H₂⁺ in a hard spheroid

Let r₁ and r₂ be the distances from z = −0.5 and z = 0.5 on the axis. An electron is kept to r₁ + r₂ < 3, with ψ = 0 on the boundary and H = −½∇² − 1/r₁ − 1/r₂, in atomic units. Enclose E, the lowest level with L_z = 0, in the 3D continuum.

Bounds are rounded outwards (lower ones down, upper ones up), as are the least and greatest ratios before they are added. Gaps come from the printed numbers.

Removing the wall and merging the charges gives E ≥ −2.

With ξ, η = (r₁ ± r₂) and ψ = f(ξ)g(η), 2r₁r₂(H − ε)ψ/ψ = α(ξ) + β(η), where
  αf = (1 − ξ²)f″ − 2ξf′ − (½εξ² + 2ξ)f,
  βg = (η² − 1)g″ + 2ηg′ + ½εη²g.
For positive f and g that vanish at the wall, min α + min β ≥ 0 proves E ≥ ε, and max α + max β ≤ 0 proves E ≤ ε, since (H − ε)ψ/ψ then has one sign (Barta). Put ξ = 1 + 2t in f and η = 1 − 2t in g, with derivatives in t from now on. When a quotient's numerator and denominator are expanded in t^j(1 − t)^(n − j), it is a weighted mean of the ratios of their coefficients.

At ε = −0.73:
  αf = −(t + t²)f″ − (1 + 2t)f′ − (1.635 + 2.54t − 1.46t²)f, and a finite α needs f″(1) = −(3/2)f′(1),
  f = (1 − t)(70 − 55t + 20t² − 3t³) = 70 − 125t + 75t² − 23t³ + 3t⁴,
  α = (10.55 − 12.875t + 41.2t² − 66.195t³ + 36.82t⁴ − 4.38t⁵)/(70 − 55t + 20t² − 3t³),
  with ratios 10.55/70 ≈ 0.1507, 39.875/295 ≈ 0.1352, 95.2/500 ≈ 0.1904, 85.655/427 ≈ 0.2006, 29.28/184 ≈ 0.1591, 5.12/32 ≈ 0.1600.
  βg = −(t − t²)g″ − (1 − 2t)g′ − (0.365 − 1.46t + 1.46t²)g,
  g = 33 − 8t + 9t² − 2t³ + t⁴,
  β = (−4.045 − 0.9t + 8.855t² − 14.45t³ + 3.575t⁴ + 4.38t⁵ − 1.46t⁶)/(33 − 8t + 9t² − 2t³ + t⁴),
  with ratios −4.045/33 ≈ −0.1226, −25.17/190 ≈ −0.1325, −56.32/464 ≈ −0.1214, −68.93/614 ≈ −0.1123, −56.32/464 ≈ −0.1214, −25.17/190 ≈ −0.1325, −4.045/33 ≈ −0.1226.
Since 0.135 − 0.133 > 0, E ≥ −0.73.

At ε = −0.65:
  αf = −(t + t²)f″ − (1 + 2t)f′ − (1.675 + 2.7t − 1.3t²)f,
  f = (1 − t)(26 − 20t + 7t² − t³) = 26 − 46t + 27t² − 8t³ + t⁴,
  α = (2.45 − 6.7t + 16.075t² − 23.225t³ + 11.8t⁴ − 1.3t⁵)/(26 − 20t + 7t² − t³),
  with ratios 2.45/26 ≈ 0.0942, 5.55/110 ≈ 0.0505, 13.775/187 ≈ 0.0737, 9.3/160 ≈ 0.0581, −0.975/69 ≈ −0.0141, −0.9/12 ≈ −0.0750.
  βg = −(t − t²)g″ − (1 − 2t)g′ − (0.325 − 1.3t + 1.3t²)g,
  g = 9 − 2t + 2t²,
  β = (−0.925 + 0.35t − 2.95t² + 5.2t³ − 2.6t⁴)/(9 − 2t + 2t²),
  with ratios −0.925/9 ≈ −0.1028, −3.35/34 ≈ −0.0985, −7.45/50 ≈ −0.1490, −3.35/34 ≈ −0.0985, −0.925/9 ≈ −0.1028.
Since 0.095 − 0.098 < 0, E ≤ −0.65.

Polynomials fitted to flatten α and β do better, and are checked exactly. Numerical solutions guide the fits and each ε. The ranges are taken at ε ≈ E, and gaps are relative to the free level's binding 1/2 for charge 1. Degree 2 gave no enclosure.
degree | range of α | range of β | lower | upper | relative gap | seconds
3 | 0.37 | 0.0051 | −1.20 | −0.45 | 1.5 | 0.2
4 | 0.011 | 2.2e-5 | −0.698 | −0.682 | 0.032 | 0.2
6 | 0.0024 | 4.5e-8 | −0.6940 | −0.6910 | 0.0060 | 0.2
8 | 8.8e-5 | 5.4e-11 | −0.69286 | −0.69274 | 2.4e-4 | 0.2
11 | 5.3e-7 | 4.3e-14 | −0.69280241 | −0.69280177 | 1.3e-6 | 0.2
15 | 5.6e-10 | 3.0e-16 | −0.69280209661 | −0.69280209593 | 1.4e-9 | 0.3
α and β approach the separation constants 0.1173 and −0.1173 (uncertified).

Varying the wall's ξ:
wall's ξ | lower | upper
2.4 | 0.36981 | 0.36982
3 | −0.69281 | −0.69280
3.8 | −1.18683 | −1.18682
4.6 | −1.35494 | −1.35493